# Second-order perturbation theory made rigorous with dressed annihilators: 6 electrons in 4 orbitals of CS at 1.34 Å

CS, with its nuclei 1.34 Å apart along z. We keep 6 electrons in 4 localized RHF/cc-pVDZ orbitals, and freeze the other 16. Filled in the mean field: 1 = sp(S), 2 = σ(C–S), 3 = π(C–S). Empty: 4 = σ*(C–S).

H = Σ h_pq E_pq + ½ Σ (pq|rs) (E_pq E_rs − δ_qr E_ps), where E_pq = a†_p↑ a_q↑ + a†_p↓ a_q↓. It is defined by these rounded integrals, in units of 10 millihartree, with h_pq = h_qp and (pq|rs) = (qp|rs) = (rs|pq). Any others are zero.
h11 = −281, h22 = −363, h33 = −266, h44 = −200, h12 = −15, h14 = 17, h24 = 4
(11|11) = 58, (11|22) = 38, (11|33) = 40, (11|44) = 40, (22|22) = 77, (22|33) = 51, (22|44) = 60, (33|33) = 46, (33|44) = 45, (44|44) = 53
(12|12) = 1, (13|13) = 4, (14|14) = 4, (23|23) = 7, (24|24) = 10, (34|34) = 3
(11|12) = 1, (11|14) = 4, (11|24) = −6, (22|12) = −2, (22|14) = −8, (22|24) = 7, (33|14) = −4, (44|12) = −1, (44|14) = −5, (44|24) = 5
(12|24) = −3, (13|23) = 2, (13|34) = −2, (14|24) = −2, (23|34) = −1

Proved bounds are rounded outwards, and the gaps between them come from the printed numbers. Means, estimates and other approximate numbers below are rounded one at a time, so a list of them can miss its exact total in the last digit, and one that shows as zero may just be small.

The aim is to bound the lowest energy E of 6 electrons from below. The plan, which follows Hastings, is to square operators that annihilate the ground state to first order in the repulsion. Write E12 for E_pq with p = 1 and q = 2, n1 = E11, T12 = E12 + E21, a1 = a_1↑ and |A|² = A†A.

## Normal order about the mean field

The mean-field determinant Φ = |2220⟩ has the energy −1147, which is worked out below. Let i and j run over its filled orbitals and a and b over its empty ones, and count holes and excited electrons by x1 = 2 − n1, x2 = 2 − n2, x3 = 2 − n3 and x4 = n4. Then
H = −1147 + F + V + V† + W,
where V = ½ Σ (ia|jb) E_ai E_bj excites two electrons:
V = 2 E41² − 2 E41E42 + 5 E42² + 1.5 E43²
W is the rest of the repulsion, written with operators X_pq (p ≤ q) that give zero on Φ: the de-excitations E_ia, the T_ij and T_ab, and δn_p, which is n_p less its value in Φ. It is Σ (pq|rs) X_pq† X_rs, with a factor ½ on each term in which neither X is a de-excitation. That leaves a one-electron operator F. It is the Fock operator, measured from Φ,
72 x1 + 116 x2 + 49 x3 + 73 x4 − 18 T12 + 2 T14
less the self-repulsion that W gives to a single hole or excited electron, which is ½ Σ_k (ik|kj) or ½ Σ_c (ac|cb), summed over the orbitals on its own side:
F = 40.5 x1 + 73.5 x2 + 20.5 x3 + 46.5 x4 − 17.5 T12 + 2 T14

## A trial state

H is small enough to diagonalize numerically, so we use the ground state and its energy to choose a short trial state, allowing up to seven configurations and 26 determinants in all. For an upper bound, mix these configurations, where |↑22↓⟩ means a†_1↑ a†_2↑ a†_2↓ a†_3↑ a†_3↓ a†_4↓ acting on the vacuum, and so on:
φ1 = |2220⟩
φ2 = |2022⟩
φ3 = |↑22↓⟩ − |↓22↑⟩
φ4 = |0222⟩
φ5 = |↑↓22⟩ − |↓↑22⟩
The determinant |2220⟩ has the energy −2·281 − 2·363 − 2·266 + 58 + 77 + 46 + 4·38 + 4·40 + 4·51 − 2·1 − 2·4 − 2·7 = −1147. By the Slater–Condon rules, the lower triangle of ⟨φi|H + 1147|φj⟩ is
φ1: 0
φ2: 10, 288
φ3: 4, 6, 226
φ4: 4, 1, −14, 249
φ5: 4, −32, −22, −38, 480
Take ψ = 100 φ1 − 4 φ2 − 2 φ3 − 2 φ4 − φ5. Then ⟨ψ|H + 1147|ψ⟩ = −5508 and ⟨ψ|ψ⟩ = 10030, so E ≤ −1147 − 5508/10030 ≤ −1147.54.

For comparison, second-order perturbation theory lowers the energy by Σ (ia|jb)(2 (ia|jb) − (ib|ja))/(ε_a + ε_b − ε_i − ε_j). With the diagonal of the Fock matrix as ε, and one term for each set of orbitals, that is 16/290 + 8/334 + 100/378 + 9/244 ≈ 0.38. It is an estimate, and not a bound in either direction.

## Dropping the rest of the repulsion

W gives zero on Φ, so dropping it costs nothing at first order. But it has to be nonnegative, and the factor ½, or the rounding of the integrals, can spoil that. Here T12² has the coefficient 0.5, |E24|² has 10 and each of their cross terms −3, whose square is more than the product. Add a little of some |X|², and pay for that out of F, using |E_ia|² ≤ x_i + x_a, δn_p² ≤ 2 x_p, and T_pq² ≤ 2 x_p + 2 x_q for two filled or two empty orbitals. Where W has some to spare, it can give to F instead, because an integer q has q² ≥ ±q. We tune these amounts numerically for the best bound, together with the weights of the squares in the next section.

Since the δn add up to zero, δn4 can be eliminated, and an exact Cholesky factorization of the coefficients then shows that
W + 3.1 δn1² + 0.1 δn3² + 0.1 δn4² + 1.1 T12² + 2.8|E14|² + 3.8|E24|² − 3.4 δn2² ≥ 0.
The terms after W are at most 11.2 x1 + 2.6 x2 + 0.2 x3 + 6.8 x4, which comes out of F.

## Dressing the annihilators

To first order the ground state is (1 − ½ Σ t_iajb E_ai E_bj) Φ, for some amplitudes t. To that order it is annihilated by a_a + θ_a and by a_i† + θ_i, where
θ_a = Σ t_iajb a_i E_bj (summed over i, j, b) and θ_i = −Σ t_iajb a_a† E_bj (summed over a, j, b).
Square each of these with a weight w_p, and add its partner w_p |θ_p†|², and the same for spin down. The squares contain w_p x_p, which comes out of F. Their cross terms add up to exactly V + V† if
t_iajb = (ia|jb)/(w_i + w_a + w_j + w_b).
What remains is the anticommutator w_p (θ†θ + θθ†), in which the partner has cancelled the terms with six fermion operators. To bound it, expand θ = Σ c_m m, where each m is a different product of three operators that create holes or excited electrons. Each m†m + mm† is at most 1. If m and m′ have no factor in common, m† anticommutes with m′. If they share one or two factors, their cross terms are at most ½ |c c′| or |c c′| times the number of holes and excited electrons in the spin orbitals that they don't share.

The constants add up to the second-order formula with w_a in place of ε_a and −w_i in place of ε_i, so the weights should be as large as F allows. Its coefficients of x, after paying for W, are (29.3, 70.9, 20.3, 39.7). There are as many holes as excited electrons, so a chemical potential can move any amount from one side to the other. Only the sums w_i + w_a matter, and the tightest limit is about w3 + w4 ≤ 60. It can be worth exceeding a limit, but then the leftover one-electron operator goes negative, and that is paid for below. To avoid that, some must also be kept back for the cross terms, and a term b T_pq between two filled or two empty orbitals needs the amounts kept back from them to have a product of about b² or more. We alternate between tuning and adjusting what is kept back for the cross terms, and stop after three adjustments. Tuning the weights numerically, together with the changes to W, gives
w1 = 14, w2 = 74, w3 = 45, w4 = 14
The second-order formula then gives 16/56 + 8/116 + 100/176 + 9/118 ≈ 1.00.
With Σ for the sum over the two spins, and rounding up,
θ1 = −(4/56) a4†E41 + (2/116) a4†E42
14 Σ (θ1†θ1 + θ1θ1†) ≤ 0.16 + 0.02 x1 + 0.02 x2
θ2 = (2/116) a4†E41 − (10/176) a4†E42
74 Σ (θ2†θ2 + θ2θ2†) ≤ 0.53 + 0.08 x1 + 0.08 x2
θ3 = −(3/118) a4†E43
45 Σ (θ3†θ3 + θ3θ3†) ≤ 0.06
θ4 = (4/56) a1E41 − (2/116) a1E42 − (2/116) a2E41 + (10/176) a2E42 + (3/118) a3E43
14 Σ (θ4†θ4 + θ4θ4†) ≤ 0.27 + 0.16 x1 + 0.15 x2 + 0.06 x3

Subtracting all this leaves the one-electron operator
15.04 x1 − 3.35 x2 − 24.76 x3 + 25.7 x4 − 17.5 T12 + 2 T14
It is zero in Φ. Filling the lowest eigenvectors of its matrix, with their eigenvalues bounded in exact arithmetic, shows that it is never below −0.3. Hence
E ≥ −1147 − 0.16 − 0.53 − 0.06 − 0.27 − 0.3 = −1148.32

The lower bound is at most 0.78 below the upper bound. Evaluating each nonnegative part in ψ shows where that slack lies.

| part | slack |
| --- | --- |
| the squares of the dressed operators | 0.31 |
| their partners | 0.00 |
| the bounds on the anticommutators | 0.02 |
| the dropped W, and the bounds on the terms added to it | 0.19 |
| the leftover one-electron operator | 0.25 |
| rounding of the total and of the rows above | 0.01 |

We also tried keeping parts of |E14|² and |E24|² back from W and dressing them too, but tuning showed that little or nothing is worth keeping, so we stay with the simpler proof. For such a try we roughly estimate each de-excitation's gain, and take up to four, in the order of their orbitals, from those whose estimates are over 8% of the largest.

## Result

So −1148.32 ≤ E ≤ −1147.54 is proved for this Hamiltonian. The window is 0.78 wide (about 7.8 millihartree), against the 0.54 by which the upper bound lies below the mean-field determinant. Diagonalizing in floating point gives E ≈ −1147.60, which isn't part of the proof.

# The same method for 6 electrons in 4 orbitals of CS at 1.75 Å

CS, with its nuclei 1.75 Å apart along z. We keep 6 electrons in 4 localized RHF/cc-pVDZ orbitals, and freeze the other 16. Filled in the mean field: 1 = s(S), 2 = σ(C–S), 3 = π(C–S). Empty: 4 = σ*(C–S).

H = Σ h_pq E_pq + ½ Σ (pq|rs) (E_pq E_rs − δ_qr E_ps), where E_pq = a†_p↑ a_q↑ + a†_p↓ a_q↓. It is defined by these rounded integrals, in units of 10 millihartree, with h_pq = h_qp and (pq|rs) = (qp|rs) = (rs|pq). Any others are zero.
h11 = −280, h22 = −298, h33 = −239, h44 = −210, h12 = −24, h14 = 13, h24 = 15
(11|11) = 56, (11|22) = 36, (11|33) = 41, (11|44) = 38, (22|22) = 65, (22|33) = 43, (22|44) = 54, (33|33) = 41, (33|44) = 40, (44|44) = 50
(12|12) = 2, (13|13) = 6, (14|14) = 5, (23|23) = 4, (24|24) = 13, (34|34) = 2
(11|12) = −1, (11|14) = 4, (11|24) = −9, (22|12) = 3, (22|14) = −7, (22|24) = 5, (33|12) = 2, (33|14) = −3, (33|24) = −3, (44|12) = 1, (44|14) = −4, (44|24) = 4
(12|14) = −2, (12|24) = −2, (13|23) = 2, (13|34) = −2, (14|24) = −1, (23|34) = −1

The aim is to bound the lowest energy E of 6 electrons from below.

## Normal order about the mean field

The mean-field determinant Φ = |2220⟩ has the energy −1016, which is worked out below. Let i and j run over its filled orbitals and a and b over its empty ones, and count holes and excited electrons by x1 = 2 − n1, x2 = 2 − n2, x3 = 2 − n3 and x4 = n4. Then
H = −1016 + F + V + V† + W,
where V = ½ Σ (ia|jb) E_ai E_bj excites two electrons:
V = 2.5 E41² − E41E42 + 6.5 E42² + E43²
W is the rest of the repulsion, written with operators X_pq (p ≤ q) that give zero on Φ: the de-excitations E_ia, the T_ij and T_ab, and δn_p, which is n_p less its value in Φ. That leaves a one-electron operator F. It is the Fock operator, measured from Φ,
78 x1 + 81 x2 + 40 x3 + 34 x4 − 20 T12 + T14 − T24
less the self-repulsion that W gives to a single hole or excited electron, which is ½ Σ_k (ik|kj) or ½ Σ_c (ac|cb), summed over the orbitals on its own side:
F = 46 x1 + 45.5 x2 + 14.5 x3 + 9 x4 − 18 T12 + T14 − T24

## A trial state

H is small enough to diagonalize numerically, so we use the ground state and its energy to choose a short trial state, allowing up to seven configurations and 26 determinants in all. For an upper bound, mix these configurations, where |↑↓22⟩ means a†_1↑ a†_2↓ a†_3↑ a†_3↓ a†_4↑ a†_4↓ acting on the vacuum, and so on:
φ1 = |2220⟩
φ2 = |2022⟩
φ3 = |0222⟩
φ4 = |↑↓22⟩ − |↓↑22⟩
φ5 = |↑22↓⟩ − |↓22↑⟩
φ6 = |2202⟩
The determinant |2220⟩ has the energy −2·280 − 2·298 − 2·239 + 56 + 65 + 41 + 4·36 + 4·41 + 4·43 − 2·2 − 2·6 − 2·4 = −1016. By the Slater–Condon rules, the lower triangle of ⟨φi|H + 1016|φj⟩ is
φ1: 0
φ2: 13, 155
φ3: 5, 2, 188
φ4: 2, −40, −32, 298
φ5: 2, 4, −14, −28, 168
φ6: 2, 4, 6, −4, 4, 83
Take ψ = 100 φ1 − 9 φ2 − 3 φ3 − 2 φ4 − 2 φ5 − 2 φ6. Then ⟨ψ|H + 1016|ψ⟩ = −14105 and ⟨ψ|ψ⟩ = 10110, so E ≤ −1016 − 14105/10110 ≤ −1017.39.

For comparison, second-order perturbation theory lowers the energy by Σ (ia|jb)(2 (ia|jb) − (ib|ja))/(ε_a + ε_b − ε_i − ε_j). With the diagonal of the Fock matrix as ε, and one term for each set of orbitals, that is 25/224 + 2/227 + 169/230 + 4/148 ≈ 0.88.

## Dropping the rest of the repulsion

W gives zero on Φ, so dropping it costs nothing at first order. But it has to be nonnegative, and the factor ½, or the rounding of the integrals, can spoil that. Add a little of some |X|², and pay for that out of F, using |E_ia|² ≤ x_i + x_a, δn_p² ≤ 2 x_p, and T_pq² ≤ 2 x_p + 2 x_q for two filled or two empty orbitals. Where W has some to spare, it can give to F instead, because an integer q has q² ≥ ±q.

Since the δn add up to zero, δn4 can be eliminated, and an exact Cholesky factorization of the coefficients then shows that
W + 9.1 δn1² + 5 δn3² + 0.3 T12² + 0.4|E14|² + 0.8|E24|² − 0.2 δn2² − 1.2 δn4² ≥ 0.
The terms after W are at most 19.2 x1 + 1.2 x2 + 10 x3, which comes out of F.

## Dressing the annihilators

The constants add up to the second-order formula with w_a in place of ε_a and −w_i in place of ε_i, so the weights should be as large as F allows. Its coefficients of x, after paying for W, are (26.8, 44.3, 4.5, 9). Only the sums w_i + w_a matter, and the tightest limit is about w3 + w4 ≤ 13.5. It can be worth exceeding a limit, but then the leftover one-electron operator goes negative, and that is paid for below. Tuning the weights numerically, together with the changes to W, gives
w1 = 6.1, w2 = 24, w3 = 7.5, w4 = 6.1
The second-order formula then gives 25/24.4 + 2/42.3 + 169/60.2 + 4/27.2 ≈ 4.03.
With Σ for the sum over the two spins, and rounding up,
θ1 = −(5/24.4) a4†E41 + (1/42.3) a4†E42
6.1 Σ (θ1†θ1 + θ1θ1†) ≤ 0.52 + 0.03 x1 + 0.03 x2
θ2 = (1/42.3) a4†E41 − (13/60.2) a4†E42
24 Σ (θ2†θ2 + θ2θ2†) ≤ 2.27 + 0.13 x1 + 0.13 x2
θ3 = −(2/27.2) a4†E43
7.5 Σ (θ3†θ3 + θ3θ3†) ≤ 0.09
θ4 = (5/24.4) a1E41 − (1/42.3) a1E42 − (1/42.3) a2E41 + (13/60.2) a2E42 + (2/27.2) a3E43
6.1 Σ (θ4†θ4 + θ4θ4†) ≤ 1.17 + 0.5 x1 + 0.51 x2 + 0.21 x3

Subtracting all this leaves the one-electron operator
20.04 x1 + 19.63 x2 − 3.21 x3 + 2.9 x4 − 18 T12 + T14 − T24
It is zero in Φ. Filling the lowest eigenvectors of its matrix, with their eigenvalues bounded in exact arithmetic, shows that it is never below −0.79. Hence
E ≥ −1016 − 0.52 − 2.27 − 0.09 − 1.17 − 0.79 = −1020.84

The lower bound is at most 3.45 below the upper bound.

| part | slack |
| --- | --- |
| the squares of the dressed operators | 1.77 |
| their partners | 0.03 |
| the bounds on the anticommutators | 0.05 |
| the dropped W, and the bounds on the terms added to it | 0.59 |
| the leftover one-electron operator | 1.00 |
| rounding of the total and of the rows above | 0.01 |

We also tried keeping parts of |E14|² and |E24|² back from W and dressing them too, but tuning showed that little or nothing is worth keeping, so we stay with the simpler proof.

## Result

So −1020.84 ≤ E ≤ −1017.39 is proved for this Hamiltonian. The window is 3.45 wide (about 35 millihartree), against the 1.39 by which the upper bound lies below the mean-field determinant. Diagonalizing in floating point gives E ≈ −1017.43, which isn't part of the proof.

# The same method for 8 electrons in 6 orbitals of the anion C=[C-]C=S

The anion C₃H₃S⁻ (SMILES C=[C-]C=S, with its heavy atoms numbered from the left). Its heavy atoms lie in the xy plane. Bond lengths in Å: C2–C3 1.31; C3–S 1.73. We keep 8 electrons in 6 localized RHF/6-31G* orbitals, and freeze the other 30. Filled in the mean field: 1 = σ(C2–C3), 2 = σ(C3–S), 3 = pz(S), 4 = p(S). Empty: 5 = σ*(C3–S), 6 = σ*(C2–C3).

H = Σ h_pq E_pq + ½ Σ (pq|rs) (E_pq E_rs − δ_qr E_ps), where E_pq = a†_p↑ a_q↑ + a†_p↓ a_q↓. It is defined by these rounded integrals, in units of 10 millihartree, with h_pq = h_qp and (pq|rs) = (qp|rs) = (rs|pq). Any others are zero.
h11 = −323, h22 = −344, h33 = −250, h44 = −249, h55 = −252, h66 = −191, h12 = −16, h14 = 4, h15 = −7, h16 = 23, h24 = 2, h25 = −7, h26 = 2, h46 = −2, h56 = 6
(11|11) = 77, (11|22) = 40, (11|33) = 24, (11|44) = 23, (11|55) = 37, (11|66) = 70, (22|22) = 65, (22|33) = 38, (22|44) = 38, (22|55) = 54, (22|66) = 43, (33|33) = 43, (33|44) = 39, (33|55) = 38, (33|66) = 25, (44|44) = 44, (44|55) = 38, (44|66) = 24, (55|55) = 51, (55|66) = 40, (66|66) = 70
(12|12) = 2, (15|15) = 1, (16|16) = 14, (23|23) = 3, (24|24) = 2, (25|25) = 12, (26|26) = 2, (34|34) = 2, (35|35) = 2, (45|45) = 2, (56|56) = 2
(11|14) = 2, (11|15) = −1, (11|16) = 1, (11|24) = −2, (11|25) = 11, (11|26) = −3, (11|46) = 2, (22|12) = 2, (22|14) = −1, (22|15) = 2, (22|16) = −8, (22|25) = 6, (22|26) = 1, (22|46) = 1, (33|12) = 1, (33|15) = 1, (33|16) = −2, (33|25) = −5, (33|26) = 1, (33|46) = −1, (44|12) = 1, (44|14) = −1, (44|15) = 1, (44|16) = −2, (44|25) = −6, (44|26) = 1, (44|46) = −2, (55|12) = 2, (55|14) = −1, (55|15) = 2, (55|16) = −7, (55|25) = 3, (55|26) = 1, (66|14) = 1, (66|15) = −1, (66|16) = −1, (66|24) = −1, (66|25) = 12, (66|26) = −2, (66|46) = 3
(12|15) = 1, (12|16) = −1, (12|24) = −1, (12|25) = 1, (12|26) = −1, (12|56) = −1, (14|16) = 1, (15|16) = −1, (15|26) = −1, (15|56) = −1, (16|25) = −4, (16|26) = −1, (16|56) = −1, (23|35) = −2, (24|26) = 1, (24|45) = −2, (24|56) = 1, (25|46) = 1, (25|56) = 1, (26|56) = 2

The aim is to bound the lowest energy E of 8 electrons from below.

## Normal order about the mean field

The mean-field determinant Φ = |222200⟩ has the energy −1313, which is worked out below. Let i and j run over its filled orbitals and a and b over its empty ones, and count holes and excited electrons by x1 = 2 − n1, x2 = 2 − n2, x3 = 2 − n3, x4 = 2 − n4, x5 = n5 and x6 = n6. Then
H = −1313 + F + V + V† + W,
where V = ½ Σ (ia|jb) E_ai E_bj excites two electrons:
V = 0.5 E51² − E51E61 − E51E62 + 7 E61² − 4 E61E52 − E61E62 + 6 E52² + E52E64 + E62² + E53² + E54²
W is the rest of the repulsion, written with operators X_pq (p ≤ q) that give zero on Φ: the de-excitations E_ia, the T_ij and T_ab, and δn_p, which is n_p less its value in Φ. That leaves a one-electron operator F. It is the Fock operator, measured from Φ,
74 x1 + 54 x2 + 10 x3 + 9 x4 + 65 x5 + 117 x6 − 10 T12 + 4 T14 − T15 + T16 − 2 T24 + 2 T25 + 2 T26 − 2 T46 + 7 T56
less the self-repulsion that W gives to a single hole or excited electron, which is ½ Σ_k (ik|kj) or ½ Σ_c (ac|cb), summed over the orbitals on its own side:
F = 34.5 x1 + 18 x2 − 14 x3 − 15 x4 + 38.5 x5 + 81 x6 − 9 T12 + 4 T14 − T15 + T16 − 2 T24 + 2 T25 + 2 T26 − 2 T46 + 7 T56

## A trial state

H is small enough to diagonalize numerically, so we use the ground state and its energy to choose a short trial state, allowing up to seven configurations and 26 determinants in all. For an upper bound, mix these configurations, where |2↑22↓0⟩ means a†_1↑ a†_1↓ a†_2↑ a†_3↑ a†_3↓ a†_4↑ a†_4↓ a†_5↓ acting on the vacuum, and so on:
φ1 = |222200⟩
φ2 = |202220⟩
φ3 = |022202⟩
φ4 = |↑↑22↓↓⟩ − 2|↑↓22↑↓⟩ + |↑↓22↓↑⟩ + |↓↑22↑↓⟩ − 2|↓↑22↓↑⟩ + |↓↓22↑↑⟩
φ5 = |2↑22↓0⟩ − |2↓22↑0⟩
φ6 = |222↑0↓⟩ − |222↓0↑⟩
φ7 = |2↑220↓⟩ − |2↓220↑⟩
The determinant |222200⟩ has the energy −2·323 − 2·344 − 2·250 − 2·249 + 77 + 65 + 43 + 44 + 4·40 + 4·24 + 4·23 + 4·38 + 4·38 + 4·39 − 2·2 − 2·3 − 2·2 − 2·2 = −1313. By the Slater–Condon rules, the lower triangle of ⟨φi|H + 1313|φj⟩ is
φ1: 0
φ2: 12, 162
φ3: 14, 0, 277
φ4: −24, −18, −18, 2724
φ5: 4, −2, 0, 12, 178
φ6: −4, 0, −2, 0, 2, 204
φ7: 4, 2, 2, −12, 14, 6, 264
Take ψ = 500 φ1 − 36 φ2 − 25 φ3 + 4 φ4 − 11 φ5 + 10 φ6 − 6 φ7. Then ⟨ψ|H + 1313|ψ⟩ = −498025 and ⟨ψ|ψ⟩ = 252627, so E ≤ −1313 − 498025/252627 ≤ −1314.97.

For comparison, second-order perturbation theory lowers the energy by Σ (ia|jb)(2 (ia|jb) − (ib|ja))/(ε_a + ε_b − ε_i − ε_j). With the diagonal of the Fock matrix as ε, and one term for each set of orbitals, that is 1/278 + 2/330 + 52/310 + 196/382 + 2/362 + 144/238 + 4/245 + 4/342 + 4/150 + 4/148 ≈ 1.38.

## Dropping the rest of the repulsion

W gives zero on Φ, so dropping it costs nothing at first order. But it has to be nonnegative, and the factor ½, or the rounding of the integrals, can spoil that. Here T24² has the coefficient 1, |E45|² has 2 and each of their cross terms −2, whose square is more than the product. Add a little of some |X|², and pay for that out of F, using |E_ia|² ≤ x_i + x_a, δn_p² ≤ 2 x_p, and T_pq² ≤ 2 x_p + 2 x_q for two filled or two empty orbitals. Where W has some to spare, it can give to F instead, because an integer q has q² ≥ ±q.

Since the δn add up to zero, δn6 can be eliminated, and an exact Cholesky factorization of the coefficients then shows that
W + 3.8 δn6² + 0.7 T12² + 0.8 T14² + 1.3|E15|² + 0.6 T23² + 1.3 T24² + 3.8|E25|² + 2.6|E26|² + 0.3|E45|² + 4.2|E46|² + 0.6 T56² − 0.6 δn1² − 0.3 δn5² − 1.3(δn2 + δn5)² ≥ 0.
Use (δn2 + δn5)² ≥ −x2 + x5. The terms after W are at most 3.7 x1 + 12.9 x2 + 1.2 x3 + 8.7 x4 + 5 x5 + 15.6 x6, which comes out of F.

## Dressing the annihilators

The constants add up to the second-order formula with w_a in place of ε_a and −w_i in place of ε_i, so the weights should be as large as F allows. Its coefficients of x, after paying for W, are (30.8, 5.1, −15.2, −23.7, 33.5, 65.4). Only the sums w_i + w_a matter, and the tightest limit is about w4 + w5 ≤ 9.8. It can be worth exceeding a limit, but then the leftover one-electron operator goes negative, and that is paid for below. Tuning the weights numerically, together with the changes to W, gives
w1 = 29, w2 = 21, w3 = 12, w4 = 1.5, w5 = 1.5, w6 = 21
The second-order formula then gives 1/61 + 2/80.5 + 52/72.5 + 196/100 + 2/92 + 144/45 + 4/45 + 4/84 + 4/27 + 4/6 ≈ 6.89.
With Σ for the sum over the two spins, and rounding up,
θ1 = −(1/61) a5†E51 + (1/80.5) a5†E61 + (1/72.5) a5†E62 + (1/80.5) a6†E51 − (14/100) a6†E61 + (4/72.5) a6†E52 + (1/92) a6†E62
29 Σ (θ1†θ1 + θ1θ1†) ≤ 1.47 + 0.34 x1 + 0.44 x2 + 0.57 x5 + 0.52 x6
θ2 = (4/72.5) a5†E61 − (12/45) a5†E52 − (1/45) a5†E64 + (1/72.5) a6†E51 + (1/92) a6†E61 − (2/84) a6†E62
21 Σ (θ2†θ2 + θ2θ2†) ≤ 3.27 + 0.49 x1 + 0.48 x2 + 0.23 x4 + 0.67 x5 + 0.76 x6
θ3 = −(2/27) a5†E53
12 Σ (θ3†θ3 + θ3θ3†) ≤ 0.14
θ4 = −(2/6) a5†E54 − (1/45) a6†E52
1.5 Σ (θ4†θ4 + θ4θ4†) ≤ 0.34 + 0.02 x2 + 0.02 x4 + 0.02 x5 + 0.02 x6
θ5 = (1/61) a1E51 − (1/80.5) a1E61 − (1/72.5) a1E62 − (4/72.5) a2E61 + (12/45) a2E52 + (1/45) a2E64 + (2/27) a3E53 + (2/6) a4E54
1.5 Σ (θ5†θ5 + θ5θ5†) ≤ 0.59 + 0.06 x1 + 0.22 x2 + 0.07 x3 + 0.21 x4 + 0.05 x5 + 0.06 x6
θ6 = −(1/80.5) a1E51 + (14/100) a1E61 − (4/72.5) a1E52 − (1/92) a1E62 − (1/72.5) a2E51 − (1/92) a2E61 + (2/84) a2E62 + (1/45) a4E52
21 Σ (θ6†θ6 + θ6θ6†) ≤ 1.12 + 0.47 x1 + 0.47 x2 + 0.08 x4 + 0.36 x5 + 0.28 x6

Subtracting all this leaves the one-electron operator
0.44 x1 − 17.53 x2 − 27.27 x3 − 25.74 x4 + 30.33 x5 + 42.76 x6 − 9 T12 + 4 T14 − T15 + T16 − 2 T24 + 2 T25 + 2 T26 − 2 T46 + 7 T56
It is zero in Φ. Filling the lowest eigenvectors of its matrix, with their eigenvalues bounded in exact arithmetic, shows that it is never below −1.61. Hence
E ≥ −1313 − 1.47 − 3.27 − 0.14 − 0.34 − 0.59 − 1.12 − 1.61 = −1321.54

The lower bound is at most 6.57 below the upper bound.

| part | slack |
| --- | --- |
| the squares of the dressed operators | 3.96 |
| their partners | 0.03 |
| the bounds on the anticommutators | 0.11 |
| the dropped W, and the bounds on the terms added to it | 0.85 |
| the leftover one-electron operator | 1.62 |

We also tried keeping parts of |E16|², |E25|² and |E45|² back from W and dressing them too, but that raised the bound by only about 0.03, so we stay with the simpler proof.

## Result

So −1321.54 ≤ E ≤ −1314.97 is proved for this Hamiltonian. The window is 6.57 wide (about 66 millihartree), against the 1.97 by which the upper bound lies below the mean-field determinant. Diagonalizing in floating point gives E ≈ −1315.17, which isn't part of the proof.